Ground-state bootstrap of a Fermi–Pasta–Ulam–Tsingou chain with fixed ends

On the whole of ℝ², with ħ = 1, H = ½(p_x² + p_y²) + V and
  V = 0.5[x² + (y − x)² + y²] + [x³ + (y − x)³ − y³] + [x⁴ + (y − x)⁴ + y⁴] − y².
Bound the ground energy E₀ on both sides.

Bounds, including derived ones, are rounded outwards (lower ones down, upper ones up). Widths, growth factors and percentages come from the printed numbers, and keep two significant digits.

Expanded, V = 2x⁴ − 4x³y + 6x²y² − 4xy³ + 2y⁴ + 3x²y − 3xy² + x² − xy. The partial derivatives of V are
  V_x = 8x³ − 12x²y + 12xy² − 4y³ + 6xy − 3y² + 2x − y
  V_y = −4x³ + 12x²y − 12xy² + 8y³ + 3x² − 6xy − x
Stationarity, ⟨[H, O]⟩ = 0, gives
  O = xp_x: ⟨p_x²⟩ = 8⟨x⁴⟩ − 12⟨x³y⟩ + 12⟨x²y²⟩ − 4⟨xy³⟩ + 6⟨x²y⟩ − 3⟨xy²⟩ + 2⟨x²⟩ − ⟨xy⟩
  O = yp_y: ⟨p_y²⟩ = −4⟨x³y⟩ + 12⟨x²y²⟩ − 12⟨xy³⟩ + 8⟨y⁴⟩ + 3⟨x²y⟩ − 6⟨xy²⟩ − ⟨xy⟩
  O = p_x: 8⟨x³⟩ − 12⟨x²y⟩ + 12⟨xy²⟩ − 4⟨y³⟩ + 6⟨xy⟩ − 3⟨y²⟩ + 2⟨x⟩ − ⟨y⟩ = 0
  O = p_y: −4⟨x³⟩ + 12⟨x²y⟩ − 12⟨xy²⟩ + 8⟨y³⟩ + 3⟨x²⟩ − 6⟨xy⟩ − ⟨x⟩ = 0
So E₀ = ⟨ε⟩, with ε = 6x⁴ − 12x³y + 18x²y² − 12xy³ + 6y⁴ + 7.5x²y − 7.5xy² + 2x² − 2xy.

Every state has ⟨O†O⟩ ≥ 0, and the ground state also has ⟨O†[H, O]⟩ ≥ 0, as O cannot lower its energy. For O = ∂_x + W, with a polynomial W, these are ⟨P⟩ ≥ 0 and ⟨N⟩ ≥ 0, where
  P = xV_x + W² − W_x, N = ½V_xx − 2WV_x + 0.5|∇W|², and likewise in the other variables.

From below:
  O = ∂_x − 0.1 + 2.3x − 0.7y + 0.3x² + 0.7xy − 0.4y²: P₁ = 8.09x⁴ − 11.58x³y + 12.25x²y² − 4.56xy³ + 0.16y⁴ + 1.38x³ + 8.8x²y − 5.82xy² + 0.56y³ + 7.23x² − 4.36xy + 0.57y² − 1.06x − 0.56y − 2.29
  O = ∂_y − 0.7x + 1.8y + 0.4x² − 0.7xy − 0.2y²: P₂ = 0.16x⁴ − 4.56x³y + 12.33x²y² − 11.72xy³ + 8.04y⁴ − 0.56x³ + 5.42x²y − 8.24xy² − 0.72y³ + 0.49x² − 3.52xy + 3.24y² + 0.7x + 0.4y − 1.8
  ε − 0.5P₁ − 0.5P₂ = 1.875x⁴ − 3.93x³y + 5.71x²y² − 3.86xy³ + 1.9y⁴ − 0.41x³ + 0.39x²y − 0.47xy² + 0.08y³ − 1.86x² + 1.94xy − 1.905y² + 0.18x + 0.08y + 2.045
This equals 1.46 + vᵀGv, where the positive pivots of G's Gaussian elimination show that it is a sum of squares:
  v = (y², xy, x², y, x, 1), G = [1.9, −1.93, 1.73, 0.04, −0.217, −0.996; −1.93, 2.25, −1.965, −0.018, 0.257, 1.01; 1.73, −1.965, 1.875, −0.062, −0.205, −0.973; 0.04, −0.018, −0.062, 0.087, −0.04, 0.04; −0.217, 0.257, −0.205, −0.04, 0.086, 0.09; −0.996, 1.01, −0.973, 0.04, 0.09, 0.585], pivots ≈ 1.9, 0.29, 0.15, 0.040, 0.034, 0.018
Hence E₀ ≥ 1.46.

From above:
  O = ∂_x + 3.9x − 0.2y + 0.1x² − 0.2xy: N₃ = −1.6x⁵ + 5.6x⁴y − 7.2x³y² + 5.6x²y³ − 1.6xy⁴ − 62.4x⁴ + 95.6x³y − 95.4x²y² + 34.8xy³ − 1.6y⁴ − 0.4x³ − 45.8x²y + 25.4xy² − 1.2y³ − 3.56x² − 3.44xy + 5.62y² + 0.82x + 2.22y + 8.625
  O = ∂_y − 0.2x + 3.8y + 0.2x² − 0.1xy: N₄ = 1.6x⁵ − 5.6x⁴y + 7.2x³y² − 5.6x²y³ + 1.6xy⁴ − 2.8x⁴ + 38.2x³y − 97.2x²y² + 94.4xy³ − 60.8y⁴ + 1.6x³ − 25.4x²y + 45.6xy² + 5.685x² − 4.44xy + 12.005y² − 3.46x + 0.02y + 7.24
  −ε − 0.12N₃ − 0.12N₄ − 0.01V_x − 0.01V_y = 1.824x⁴ − 4.056x³y + 5.112x²y² − 3.504xy³ + 1.488y⁴ − 0.184x³ + 1.044x²y − 1.02xy² + 0.104y³ − 2.285x² + 2.9456xy − 2.085y² + 0.3068x − 0.2588y − 1.9038
This equals −2.82 + vᵀGv:
  v = (y², xy, x², y, x, 1), G = [1.488, −1.752, 1.32, 0.052, −0.259, −1.1; −1.752, 2.472, −2.028, −0.251, 0.225, 1.44; 1.32, −2.028, 1.824, 0.297, −0.092, −1.19; 0.052, −0.251, 0.297, 0.115, 0.0328, −0.1294; −0.259, 0.225, −0.092, 0.0328, 0.095, 0.1534; −1.1, 1.44, −1.19, −0.1294, 0.1534, 0.9162], pivots ≈ 1.5, 0.41, 0.10, 0.016, 0.010, 0.022
Hence E₀ ≤ 2.82.

Give weight 1 to x and y and weight 2 to each momentum. Both conditions, for all O up to a total weight, and stationarity, for products of two such O, form a semidefinite program in the moments. Its least and greatest ⟨H⟩ bound E₀, and its duals are checked exactly. The width between the bounds is relative to the zero-point energy, E₀ − min V ≈ 2.03.

constraints | free moments | lower | upper | width | seconds
⟨V⟩ with position moments only | 14 | −0.1112 | none | — | 0.01
weight 2, without ⟨O†[H, O]⟩ ≥ 0 | 11 | 1.56 | none | — | 0.02
weight 2 (8 operators) | 15 | 1.56 | 2.63 | 0.53 | 0.03
weight 3 (16 operators) | 33 | 1.9100 | 1.967 | 0.028 | 0.08
weight 4 (30 operators) | 50 | 1.915534 | 1.91619 | 3.2×10⁻⁴ | 0.5
weight 5 (50 operators) | 83 | 1.91555897 | 1.91556000 | 5.1×10⁻⁷ | 2
weight 6 (80 operators) | 113 | 1.91555903 | 1.91555905 | 9.9×10⁻⁹ | 9

Trial states give E₀ ≤ 2.11 (Hartree product) and E₀ ≤ 1.91555904 (44 oscillator states a variable). The bootstrap's upper bound passes the first at weight 3.

With constraints left out at weight 4, each bound's distance from the opposite end of the best interval, [1.91555903, 1.91555904], grows by the factor in brackets:

restriction | lower | upper
no product of two momenta | 1.91523 (×13) | 1.9166 (×1.6)
⟨O†[H, O]⟩ ≥ 0 only to weight 3, stationarity kept | 1.9109 (×190) | 1.966 (×80)
⟨O†O⟩ only to weight 3 | 1.9130 (×100) | 1.934 (×29)
no O of weight 4 acts on x | 1.9138 (×70) | 1.943 (×43)
no O of weight 4 acts on y | 1.9130 (×100) | 1.948 (×51)

The same constraints bound other means. The further columns are uncertified.

mean of | certified at weight 4 | a loose optimum at weight 2, without ⟨O†[H, O]⟩ ≥ 0 | Hartree product state
x | [0.02803, 0.02841] | 0.051 | 0.044
y | [−0.00592, −0.00536] | 0.014 | −0.050
x² | [0.22042, 0.22072] | 0.26 | 0.18
y² | [0.25690, 0.25749] | 0.34 | 0.20
xy | [0.08305, 0.08341] | 0.10 | −0.0022
x⁴ | [0.13693, 0.13713] | 0.12 | 0.089
p_x² | [1.33062, 1.33117] | 1.15 | 1.43

The covariance of x and y is in [0.08320, 0.08358], so they are correlated. The variance of y is at least 0.256, so the dipole sum rule makes its polarizability at least 4 × 0.256² ≥ 0.262. A Gaussian with variances 0.17 and 0.19, centred at (0.04, −0.05), gives E₀ ≤ 2.124, above the best upper bound by 10% of the zero-point energy.